Inner projections for two electrons on a sphere around a magnetic monopole

Two electrons on a sphere that is pierced evenly by six flux quanta have H = ½(π₁² + π₂²) + V, with V = 20/r along the chord r, for unit radius. For a radius of 20 bohr the energy is E/400 hartree. The π are kinetic momenta, every Landau level is kept, and there is no Zeeman term. E is the lowest level with total angular momentum 0, whose states are spatially symmetric.

Bounds are rounded outwards (lower ones down, upper ones up). Gaps come from the printed numbers.

Write the state as f(r) times the free state in the lowest Landau level. On f, H = 3 + K + V, and means ⟨…⟩ have the weight r¹³ on [0, 2]. Here Krᵏ = ¼k(k + 14) rᵏ − k(k + 12) rᵏ⁻², so Kr = −13/r + (15/4)r and Kr² = −28 + 8r². Its levels are 0, 8, 18, 30, … ⟨Krᵏ⟩ = 0 and ⟨r⟩ = 28/15 give ⟨r⁻¹⟩ = 7/13, ⟨r²⟩ = 7/2, ⟨r³⟩ = 112/17, ⟨r⁴⟩ = 112/9 and ⟨r⁵⟩ = 448/19.

Schwarz's inequality gives V ≥ |g⟩⟨g|/⟨g²/V⟩ for any g. Choosing g = (K − ε)f makes this weaker repulsion solvable: it lifts as many of K's levels above ε as the quadratic form G = ⟨fg⟩ + ⟨g²/V⟩ has negative directions. Try f = 1 + (20/13)r, with Kf = −20/r + (75/13)r and 1/V = r/20:
⟨f²⟩ = ⟨1 + (40/13)r + (400/169)r²⟩ = 1 + 224/39 + 1400/169 = 7619/507
⟨f Kf⟩ = ⟨−20/r − 400/13 + (75/13)r + (1500/169)r²⟩ = −140/13 − 400/13 + 140/13 + 5250/169 = 50/169
⟨rf²⟩ = ⟨r + (40/13)r² + (400/169)r³⟩ = 28/15 + 140/13 + 44800/2873 = 1216544/43095
⟨rf Kf⟩ = ⟨−20 − (400/13)r + (75/13)r² + (1500/169)r³⟩ = −20 − 2240/39 + 525/26 + 168000/2873 = 21235/17238
⟨r(Kf)²⟩ = ⟨400/r − (3000/13)r + (5625/169)r³⟩ = 2800/13 − 5600/13 + 630000/2873 = 11200/2873.
So G ≈ 0.490776 − 15.1508ε + 1.41147ε², negative from 0.032 to 10.702. K's next level is 8, so this proves only E − 3 ≥ 8. This f has the exact cusp, so (K + V)f = 400/13 + (75/13)r, with mean 10.71138 and variance 0.119. Temple's bound would need a mean below the free level 8.

At ε = 10.698, two levels must be lifted:
f = 1 + 0.31r − 0.45r²
g = −4.03/r + 1.902 − 2.15388r + 1.2141r²
⟨fg⟩ ≈ −0.06903
⟨g²/V⟩ ≈ 0.01549;
f = 1 + 0.78r + 0.83r²
g = −10.14/r − 33.938 − 5.41944r − 2.23934r²
⟨fg⟩ ≈ ⟨−10.14/r − 41.8472 − 40.30728r − 34.63504r² − 6.24482r³ − 1.858652r⁴⟩ ≈ −308.0423
⟨g²/V⟩ ≈ ⟨5.14098/r + 34.41313 + 63.0847r + 20.66319r² + 9.068389r³ + 1.213597r⁴ + 0.2507322r⁵⟩ ≈ 308.0198.
G ≈ [[−0.05354, 0.000105], [0.000105, −0.0225]] is negative definite, so E − 3 ≥ 10.698. Bazley's projection on 1, 2, 4 and 8 of K's eigenfunctions gives 8.000, 10.698764, 10.69877734 and 10.698777688.

Building f from the first n of 1, r, r², …, with Rayleigh–Ritz in the same, encloses E − 3. Gaps are relative to V's shift of this level, about 10.7.
n | lower | upper | gap | time
2 | 10.69858 | 10.69912 | 0.0050% | 9 ms
3 | 10.69877751 | 10.69877783 | 3.0×10⁻⁶% | 10 ms
4 | 10.69877768953 | 10.69877768960 | 6.5×10⁻¹⁰% | 10 ms
So 13.69877768953 ≤ E ≤ 13.69877768960.